The saturation field of the Kondo lattice model on the cross-linked ladder

Spin-½ electrons move on an infinite one-dimensional lattice with sites A and B in each cell. Each site i also has a localized spin ½, labelled i′. Each cell's bonds, with the far end's cell offset in brackets, are of three types:
  α (legs): A–A(1), B–B(1), with t = 1
  β (rungs): A–B, with t = 1.5
  γ (diagonals): A–B(1), B–A(1), with t = −0.2
Each site has five bonds.

  H = −Σ_bonds t T_ij + Σ_sites J_K S_i·S_i′,

with T_ij = Σ_σ (c†_iσ c_jσ + h.c.), n_i = n_i↑ + n_i↓ and S_i the spin at i. Here J_K = −2. There is n = 1 electron per site. A field adds −ω times the total Sᶻ. What is the least ω = ω_c at which the state with all spins up is a ground state?

Bounds are rounded outwards (lower ones down, upper ones up), and Lanczos's values of Δ up. Percentages come from the printed bounds.

A lower bound on ω_c. The polarized state cannot hop, and is an eigenstate of H with energy −0.5 per site. If one flipped spin changes H by Δ, a dilute gas of them wins for ω < −Δ. Apply S⁻_A − S⁻_B, summed over the cells R with phase exp(ikR) at k = π. Lanczos's recursion from this state has the diagonal elements 1, 1, 1, 1, 1 and squared couplings 18, 160/9, 451/45, 29196/2255. Two vectors give Δ = 1 − √(0 + 18) ≤ −3.2426, and further ones −4.9814, −5.4379 and −5.6466.
A larger basis has every configuration, up to translation, that H reaches in a few steps from a flip within one site. With 102 of them, the lowest Δ is about −2.810 at k = 0, −3.294 at π/6, −4.110 at π/3, −4.871 at π/2, −5.468 at 2π/3, −5.847 at 5π/6 and −5.977 at π. At k = π the proved bounds are:
steps | configurations | ω_c is at least
1 | 14 | 4.8717
2 | 22 | 5.4903
3 | 30 | 5.7145
4 | 38 | 5.8192
6 | 54 | 5.9104
9 | 78 | 5.9582
12 | 102 | 5.9766
The flip can also fall apart. A hole at k = π changes H by at most −3.4000, and a distant down electron at k = 0 by at most −2.6000, so ω_c ≥ 6, which is better.

An upper bound. Spread the terms of one cell of H − ωSᶻ − μ Σ n_i over equivalent places in a cluster operator h, or in several (I, II, …). The whole is then a positive sum of symmetric copies of these, so if all spins up is lowest in each, it is an exact ground state. The table has the least ω for which this was proved, with each type of term's total shared equally and with the shares optimized. In equal sharing, each of several clusters counts once for every symmetric copy that it has per cell. All sites are equivalent. Sites are named by position, so B1 is site B of cell 1.
row | sites | bonds | equal weights | optimized | excess over 6 | seconds
(a) | A0 B0; A0 A1; A0 B1 | 1β; 1α; 1γ | 14.034 | 6.864 | 14% | 0.3
(b) | A0 B0 A1 | 1α 1β 1γ | 6.581 | 6.048 | 0.80% | 0.1
(c) | A0 B0 A1 B1 | 2α 2β 2γ | 6.036 | 6.036 | 0.60% | 0.4

Row (a), with sites numbered from 1 as listed, has bonds β 12 in I, α 12 in II and γ 12 in III. At ω = 6.87 and μ = −0.001, take
  h on I = −1.5 T_12 − 1.224(S_1·S_1′ + S_2·S_2′)/2 + 0.002(n_1 + n_2)/2 − 5.43(Sᶻ_1 + Sᶻ_2)/2 − 4.182(Sᶻ_1′ + Sᶻ_2′)/2.
  h on II = −2 T_12 − 1.658(S_1·S_1′ + S_2·S_2′)/2 − 7.229(Sᶻ_1 + Sᶻ_2)/2 − 5.668(Sᶻ_1′ + Sᶻ_2′)/2.
  h on III = 0.4 T_12 − 1.118(S_1·S_1′ + S_2·S_2′)/2 − 1.081(Sᶻ_1 + Sᶻ_2)/2 − 3.89(Sᶻ_1′ + Sᶻ_2′)/2.
All spins up has −5.11, −6.863 and −2.765. With Sᶻ lower by ½, 1, 3/2, … the lowest levels exceed that by about 0.01, 0.001, 2.19, 2.07, 4.41, 4.19, 6.91, 9.61 on I; 0.01, 0.002, 2.97, 2.81, 5.97, 5.68, 9.30, 12.90 on II; 0.01, 0.002, 0.79, 1.50, 2.59, 3.23, 4.44, 4.97 on III. So ω_c ≤ 6.87. The table's 6.864 has a separate certificate, not shown, with less rounded coefficients.

Row (b) has bonds α 13, β 12, γ 23. At ω = 6.05 and μ = 0.401, take
  h = −2 T_13 − 1.5 T_12 + 0.4 T_23 − 1.719 S_1·S_1′ − 1.097 S_2·S_2′ − 1.184 S_3·S_3′ − 0.401 n_2 − 0.401 n_3 − 6.192 Sᶻ_1 − 2.474 Sᶻ_2 − 3.434 Sᶻ_3 − 5.156 Sᶻ_1′ − 3.349 Sᶻ_2′ − 3.595 Sᶻ_3′.
All spins up has −13.902. The levels exceed that by about 0.02, 0.001, 0.89, 3.08, 4.11, 6.22, 7.66, 9.61, 13.06, 15.00, 19.62, 24.20. So ω_c ≤ 6.05. The table's 6.048 has a separate certificate.

Result: 6 ≤ ω_c ≤ 6.036. So no larger complex can lie more than 0.036 per flip below the best of the trial states. The upper bound comes from row (c), by a separate certificate that is not shown.